Raising a 2-RDM bound without knowing the answer: 5 electrons in 6 orbitals of the radical cation of propargyl alcohol with its C2–C3 bond stretched to 1.85 Å

C₃H₄O⁺, the radical cation of propargyl alcohol (SMILES C#CCO, with its heavy atoms numbered from the left), with its C2–C3 bond stretched from 1.43 to 1.85 Å. Its heavy atoms lie in the xy plane. Bond lengths in Å: C1–C2 1.21. We keep 5 electrons in 6 localized ROHF/6-31G orbitals of the doublet, and freeze the other 24. Filled in the mean field: 1 = σ(C2–C3), 2 = π(C1–C2). Half filled: 3 = πz(C1–C2). Empty: 4 = σ*(C2–C3), 5 = π*(C1–C2), 6 = πz*(C1–C2).

H = Σ h_pq E_pq + ½ Σ (pq|rs)(E_pq E_rs − δ_qr E_ps), where E_pq = a_p†a_q + b_p†b_q, and a and b annihilate up and down electrons. Our bounds are for this finite model, defined by these rounded integrals, with h_pq = h_qp, (pq|rs) = (qp|rs) = (rs|pq) and all others zero. All energies are in millihartree.
h11 = −2573, h22 = −2361, h33 = −2345, h44 = −1736, h55 = −2064, h66 = −2070, h12 = −3, h14 = −309, h15 = 2, h25 = 209, h36 = 210, h45 = −3
(11|11) = 608, (11|22) = 372, (11|33) = 365, (11|44) = 530, (11|55) = 407, (11|66) = 413, (22|22) = 489, (22|33) = 449, (22|44) = 299, (22|55) = 493, (22|66) = 455, (33|33) = 488, (33|44) = 295, (33|55) = 455, (33|66) = 490, (44|44) = 598, (44|55) = 324, (44|66) = 330, (55|55) = 517, (55|66) = 476, (66|66) = 516
(12|12) = 24, (13|13) = 21, (14|14) = 135, (15|15) = 39, (16|16) = 40, (23|23) = 20, (24|24) = 10, (25|25) = 148, (26|26) = 15, (34|34) = 9, (35|35) = 15, (36|36) = 147, (45|45) = 17, (46|46) = 17, (56|56) = 20
(11|12) = 2, (11|14) = 66, (11|15) = −2, (11|24) = −2, (11|25) = −125, (11|36) = −123, (22|12) = −1, (22|14) = 89, (22|24) = 1, (22|25) = 3, (22|36) = 4, (33|12) = −1, (33|14) = 86, (33|24) = 1, (33|25) = 9, (33|36) = 13, (44|12) = 4, (44|14) = −51, (44|15) = −2, (44|24) = −2, (44|25) = −93, (44|36) = −93, (44|45) = −1, (55|12) = −1, (55|14) = 102, (55|25) = −7, (55|36) = −4, (66|12) = −1, (66|14) = 102, (66|25) = −12, (66|36) = −12
(12|14) = −2, (12|15) = −29, (12|24) = 14, (12|45) = −18, (13|16) = −27, (13|34) = 13, (13|46) = −18, (14|15) = 1, (14|24) = 1, (14|25) = −41, (14|36) = −39, (15|24) = −17, (15|25) = −1, (15|45) = 25, (16|34) = −17, (16|46) = 25, (23|35) = 1, (23|56) = 18, (24|25) = 1, (24|45) = −12, (25|36) = 118, (26|35) = 15, (26|56) = −1, (34|46) = −12

We want a good lower bound on the energy E of the lowest doublet, and will compare with a trial state only at the end. The variational 2-RDM (two-electron reduced density matrix) lower bound, or bootstrap, is a semidefinite program. Its unknowns are the one- and two-body moments (expectation values), and it minimizes ⟨H⟩ under conditions that the true state meets. The moments that it finds, the minimizer, need not be those of any state. They can be taken real, and averaged over spin rotations and the changes of orbitals' signs that leave H unchanged. For an open shell, averaging over rotations makes the program smaller but the bound weaker. We start with the sum rules ⟨N⟩ = 5, ⟨E_pq N⟩ = 5⟨E_pq⟩ and ⟨S²⟩ = ¾, and with ⟨O†O⟩ ≥ 0 for every O that removes two electrons (the P condition), adds two (Q) or moves one (G). At each step we try further conditions, going on to larger ones, up to a limit, if none gains much. We shortlist them by their results, and from that list keep the cheapest that gains at least half as much as the best.

For orbital 1, say, α1 = a1†a1, β1 = b1†b1, α1′ = 1 − α1, n1 = E11, m1 = 2 − n1, q1 = n1 − 1, S1 is its spin, and s1 projects on single occupation. Numbers are computed in floating point unless they are called proved. Proved bounds are rounded outwards. Unproved energies and gains can be off by 1 in their last digit, as we round them so that they add up. Working uses the printed numbers, an expectation value given without working uses the unrounded moments, and a 0 may be a small number rounded.

Step 1. P, Q and G give −8179.151. We show a few of the moments, rounded, in units of 10⁻⁴.
moment | meaning | minimizer
m2 | holes in π(C1–C2) | 4566
q3 | excess electrons in πz(C1–C2) | 3525
n5 | electrons in π*(C1–C2) | 668
m2q3 | holes in π(C1–C2) times excess electrons in πz(C1–C2) | 3560
m2n5 | holes in π(C1–C2) times electrons in π*(C1–C2) | 1200
m1n4 | holes in σ(C2–C3) times electrons in σ*(C2–C3) | 826
S2·S3 | spin correlation of π(C1–C2) and πz(C1–C2) | 178
S1·S3 | spin correlation of σ(C2–C3) and πz(C1–C2) | −176
S1·S2 | spin correlation of σ(C2–C3) and π(C1–C2) | −121
E52E63 | electrons from π(C1–C2) to π*(C1–C2) and from πz(C1–C2) to πz*(C1–C2) | −2490
E41² | a pair from σ(C2–C3) to σ*(C2–C3) | −2302
E52² | a pair from π(C1–C2) to π*(C1–C2) | −2258

Erdahl's T1 condition is ⟨O†O + OO†⟩ ≥ 0 for any sum O of products of three annihilators. The three-body terms cancel. T2 is like T1, but for products of a creator followed by two annihilators. The negative eigenvalues of the whole T1 matrix, over spin orbitals, add up to −2729 in those units, with most weight on products of the orbitals 235 (10%), 336 (10%), 236 (9%) and 225 (8%). Those of T2 add up to −11361, led by 3†14 (5%), 1†13 (5%), 1†14 (4%) and 5†25 (3%).

To find the numbered tests, we scan thousands of simple inequalities at the minimizer, and pick a few that it breaks, favouring short ones with a large estimated gain.

(1) X = α4 + β4 + β5 + β6 − α1′ − β1′ takes integer values, so X(X − 1) ≥ 0.
⟨½X(X − 1)⟩ = ⟨α1′ + β1′ + α1′β1′ − α1′α4 − β1′α4 − α1′β4 − β1′β4 − α1′β5 − β1′β5 − α1′β6 − β1′β6 + α4β4 + α4β5 + β4β5 + α4β6 + β4β6 + β5β6⟩ = 308 + 308 + 282 − 208 − 205 − 205 − 208 − 156 − 154 − 152 − 152 + 138 + 71 + 38 + 62 + 48 + 71 = −114, which is impossible.

(2) The spin of πz(C1–C2) can couple to π*(C1–C2) only while that holds one electron, and S3·S5 is −¾ in a singlet and ¼ in a triplet. So S3·S5 ≤ ¼ s5.
⟨¼ s5 − S3·S5⟩ = ¼(127) − 115 ≈ −83, which is impossible.

Braces limit O to some orbitals. Three sets in braces give the orbitals for each of O's three factors. We can ask that a few orbitals have a positive reduced density matrix, with only the electron numbers and spins that the other orbitals can complete. Its higher moments are new unknowns, shared with any other condition on those orbitals.
A condition's cost is its number of Lagrange multipliers: one for an equation or inequality, and r(r + 1)/2 for each spin block with r rows, which makes 2034 for P, Q and G. Its least eigenvalue is that of its matrix at the current minimizer, in the moments' units, with a row for each distinct product of operators. Its gain is the rise in the bound when we add it and solve again. A density matrix has a row for each allowed state. Higher moments are chosen to make the least eigenvalue as large as possible, even where kept conditions share them.
To search for good orbitals for a type of condition, we estimate the gains of many choices, solve with up to three of the most promising, and list the best. Other candidates may just take the orbitals of a numbered test. In all we solve with 14 conditions, and list 7.
condition | cost | least eigenvalue | gain
(1) alone | 1 | – | 0.868
density matrix of {3,5} | 15 | −42 | 0.249
(2) for every choice of orbitals | 30 | – | 0.489
T2 on {5}†{3,6}{5,6} | 34 | −94 | 0.185
T1 on {2,3,5} | 37 | −106 | 0.430
T1 on {2,3}{2,3}{5,6} | 39 | −163 | 2.236
T2 on {1,3} | 39 | −91 | 0.289
We keep T1 on {2,3}{2,3}{5,6}, and the bound rises to −8176.915.

Step 2. From here on we mostly pick moments that have changed a lot, or that a test below depends on.
moment | meaning | last minimizer | minimizer
m1 | holes in σ(C2–C3) | 616 | 522
S2·S3 | spin correlation of π(C1–C2) and πz(C1–C2) | 178 | −16
S2·S6 | spin correlation of π(C1–C2) and πz*(C1–C2) | 81 | 109
S3·S4 | spin correlation of πz(C1–C2) and σ*(C2–C3) | −70 | 29
E63² | a pair from πz(C1–C2) to πz*(C1–C2) | −1699 | −1802

The negative eigenvalues of T1 add up to −1488, led by 145 (11%), 156 (10%), 114 (8%) and 236 (7%). Those of T2 add up to −9118, led by 1†14 (4%), 6†26 (4%), 2†14 (4%) and 1†12 (4%).

(3) While σ(C2–C3) holds one electron, the other orbitals have spin 0 or 1, to make ½ in all. Then S1·S = ½(S² + S1² − (S − S1)²) is ¾ or −¼. So S1·S ≥ −¼ s1.
⟨S1·S⟩ = ⟨¾ s1 + S1·S2 + S1·S3 + S1·S4 + S1·S5 + S1·S6⟩ = ¾(29) + (−91) + (−80) + (−6) + 12 + 2 ≈ −141
⟨¼ s1 + S1·S⟩ = ¼(29) + (−141) ≈ −134, which is impossible.

(4) The spin of π(C1–C2) can couple to πz*(C1–C2) only while that holds one electron. So S2·S6 ≤ ¼ s6.
⟨¼ s6 − S2·S6⟩ = ¼(104) − 109 = −83, which is impossible.

We solve with 13 conditions, and list 7.
condition | cost | least eigenvalue | gain
(3) alone | 1 | – | 0.259
(4) alone | 1 | – | 0.830
(1) alone | 1 | – | 0.098
(3) for every choice of orbitals | 6 | – | 0.259
T1 on {2,3,5} | 37 | −20 | 0.152
T2 on {2,6} | 39 | −94 | 0.520
T2 on {5,6}†{2,3}{5,6} | 172 | −122 | 1.657
The last addition has cut the gain of (1) from 0.868 to 0.098. We keep (4) alone, and the bound rises to −8176.085.

Step 3.
moment | meaning | last minimizer | minimizer
n5 | electrons in π*(C1–C2) | 672 | 641
S1·S6 | spin correlation of σ(C2–C3) and πz*(C1–C2) | 2 | 19
S2·S5 | spin correlation of π(C1–C2) and π*(C1–C2) | −61 | −83
S2·S6 | spin correlation of π(C1–C2) and πz*(C1–C2) | 109 | 45
E52E63 | electrons from π(C1–C2) to π*(C1–C2) and from πz(C1–C2) to πz*(C1–C2) | −2317 | −2429

The negative eigenvalues of T1 add up to −1780, led by 145 (17%), 156 (13%), 236 (6%) and 114 (6%). Those of T2 add up to −9469, led by 2†14 (4%), 2†15 (4%), 1†14 (4%) and 3†15 (4%).

(5) W = S2·S5 − 3 S3·S5 vanishes unless π*(C1–C2) has an unpaired electron. If only orbital 2 has one too, W ≥ −¾, and if only 3 has, W ≥ −¾. If both have, W is −½ in the quartet and ½ ± ½√13 in the doublets. So, rounding down, W ≥ −(11/8) s5.
⟨(11/8) s5 + S2·S5 − 3 S3·S5⟩ = (11/8)(140) + (−83) − 3(99) = −187.5, which is impossible.

T2′ extends T2 by letting each of its two squares add its own single annihilators, on any of the same orbitals, to O.
We solve with 13 conditions, and list 7.
condition | cost | least eigenvalue | gain
T2 on {3,5} | 39 | −62 | 0.100
T2′ on {3,5} | 81 | −66 | 0.106
density matrix of {2,3,5} | 104 | −8.9 | 0.798
(5) for every choice of orbitals | 120 | – | 0.336
T2 on {5,6}†{2,3}{5,6} | 172 | −101 | 0.827
density matrices of {1,2,5}, {2,3,5} and {3,5,6} | 312 | −9.0 | 2.443
T1 on {1,4}{1,6}{2,3,4,5,6} | 490 | −62 | 0.668
We keep the density matrices of {1,2,5}, {2,3,5} and {3,5,6}, and the bound rises to −8173.642.

Step 4.
moment | meaning | last minimizer | minimizer
n4n5 | electrons in σ*(C2–C3) times electrons in π*(C1–C2) | 239 | 105
S1·S2 | spin correlation of σ(C2–C3) and π(C1–C2) | −79 | −12
S3·S5 | spin correlation of πz(C1–C2) and π*(C1–C2) | 99 | 22
S4·S5 | spin correlation of σ*(C2–C3) and π*(C1–C2) | −16 | −57
E32E56 | electrons from π(C1–C2) to πz(C1–C2) and from πz*(C1–C2) to π*(C1–C2) | −455 | −345

The negative eigenvalues of T1 add up to −1139, led by 146 (14%), 145 (14%), 114 (9%) and 126 (7%). Those of T2 add up to −6252, led by 3†14 (6%), 3†16 (6%), 1†14 (5%) and 1†13 (5%).

(6) X = β4 + β5 + β6 − α1′ takes integer values, so X(X − 1) ≥ 0.
⟨½X(X − 1)⟩ = ⟨α1′ − α1′β4 − α1′β5 − α1′β6 + β4β5 + β4β6 + β5β6⟩ = 257 − 185 − 100 − 154 + 7 + 60 + 64 = −51, which is impossible.

We solve with 12 conditions, and list 7.
condition | cost | least eigenvalue | gain
(6) alone | 1 | – | 0.430
T2′ on {1,6} | 81 | −54 | 0.138
T2 on {1,4}†{1,4}{3,6} | 172 | −74 | 0.879
T2 on {5,6}†{2,3}{5,6} | 172 | −33 | 0.379
density matrices of {1,2,6}, {1,3,4}, {1,3,6} and {1,4,6} | 416 | −7.4 | 1.880
density matrix of {1,4,5,6} | 846 | −1.7 | 1.440
T1 on {1,3,4,5,6} | 875 | −66 | 1.288
We keep the density matrices of {1,2,6}, {1,3,4}, {1,3,6} and {1,4,6}, and the bound rises to −8171.762.

Step 5.
moment | meaning | last minimizer | minimizer
m1q3 | holes in σ(C2–C3) times excess electrons in πz(C1–C2) | −257 | 4
n4n6 | electrons in σ*(C2–C3) times electrons in πz*(C1–C2) | 259 | 107
S1·S3 | spin correlation of σ(C2–C3) and πz(C1–C2) | −91 | −4
S4·S6 | spin correlation of σ*(C2–C3) and πz*(C1–C2) | −13 | −52
E41E52 | electrons from σ(C2–C3) to σ*(C2–C3) and from π(C1–C2) to π*(C1–C2) | 767 | 1020

The negative eigenvalues of T1 add up to −1024, led by 145 (19%), 236 (10%), 114 (8%) and 136 (8%). Those of T2 add up to −4316, led by 1†14 (8%), 2†14 (5%), 1†13 (4%) and 1†12 (4%).

(7) This tests the amplitude for moving two electrons from π(C1–C2) and πz(C1–C2) to π*(C1–C2) and πz*(C1–C2) with the T2 operators u = b6†a5a6, v = b4†a4a5 and w = b6†a2a3, writing (u,v) for ⟨u†v + vu†⟩.
(u,u) = ⟨α5α6β6′ + α5′α6′β6⟩ = ⟨β6 + α5α6 − α5β6 − α6β6⟩ = 272 + 52 − 83 − 183 = 58
(v,v) = ⟨α4β4′α5 + α4′β4α5′⟩ = ⟨β4 − α4β4 + α4α5 − β4α5⟩ = 182 − 130 + 10 − 47 = 15
(w,w) = ⟨α2α3β6′ + α2′α3′β6⟩ = ⟨α3 − α2′α3 + α2′β6 − α3β6⟩ = 6762 − 2042 + 175 − 73 = 4822
(u,v) = ⟨a4†b6†b4a6⟩ = 35
(u,w) = ⟨a5†a6†a3a2⟩ = −488
(v,w) = 0
For O = 10u − 9v + w, (O,O) = 100(58) + 81(15) + 4822 − 180(35) + 20(−488) − 18(0) = −4223, which is impossible.

(8) X = α4 + α5 + α6 − α1′ takes integer values, so X(X − 1) ≥ 0.
⟨½X(X − 1)⟩ = ⟨α1′ − α1′α4 − α1′α5 − α1′α6 + α4α5 + α4α6 + α5α6⟩ = 251 − 175 − 108 − 76 + 10 + 9 + 52 = −37, which is impossible.

Three-positivity is ⟨O†O⟩ ≥ 0 for every O with terms of degree one and three, with the three-body moments as new unknowns.
We solve with 18 conditions, and list 9.
condition | cost | least eigenvalue | gain
(8) alone | 1 | – | 0.304
(7) with any coefficients | 6 | −23 | 0.367
T2 on {4,6}†{2,5}{3,4,6} | 378 | −26 | 0.448
T2 on {1,2,4} | 423 | −27 | 0.079
T2′ on {1,2,4} | 606 | −28 | 0.084
density matrix of {1,4,5,6} | 846 | −1.1 | 1.639
T1 on {1,2,4,5,6} | 875 | −45 | 0.433
three-positivity on {1,2,4} | 1094 | −14 | 0.212
T2 on {1,2,4,5}†{1,4}{2,4,5} | 1200 | −70 | 1.258
We keep the density matrix of {1,4,5,6}, and the bound rises to −8170.123.

We stop here, at our limit of five steps.

How much is still missing? The bound has risen by 9.028, while the sum of T2's negative eigenvalues, in units of 10⁻³, has gone from −1136 to −370. But that sum can't see what T2 itself misses, so a small one doesn't mean a small gap. To know, we need an upper bound.
A configuration lists the number of electrons in each orbital. The upper bound comes from a trial state, here the lowest doublet eigenvector, at −8158.672. Its main configurations, with their weights rounded down, are 221000 93.5%, 201020 2.3%, 210011 1.9%, 021200 1.0%, 111110 0.35%, 121100 0.20%. So the gap was 20.479 and is now 11.451, with 44% of it closed.

These five additions cost 1614. Leaving out each addition in turn would lose 0.292, 0.000, 3.491, 2.079 and 1.639. So (4) could now be dropped. For comparison, P, Q and G would leave 12.738 with all of T1 at a cost of 2695, or 2.424 with all of T2′ at a cost of 30201.

For the member of the multiplet with Sz = S, which S₊ annihilates, instead of the average over rotations, P, Q and G alone would cost 5772 and leave an energy gap of 10.777.

For the conditions that we kept, the Lagrange multipliers write H as a constant plus terms with nonnegative expectation values (a sum-of-squares certificate, too long to print). Rounding them and the trial state, checking in exact arithmetic and rounding the result outwards proves −8170.124 ≤ E ≤ −8158.671.
Evaluating the certificate in the trial state shows where the remaining gap is, rounded so as to add up: 2.429 in P, 0.286 in Q, 3.886 in G, 0.441 in T1 on {2,3}{2,3}{5,6}, 1.236 in the density matrices of {1,2,5}, {2,3,5} and {3,5,6}, 1.387 in the density matrices of {1,2,6}, {1,3,4}, {1,3,6} and {1,4,6} and 1.786 in the density matrix of {1,4,5,6}. The other condition has under 0.001.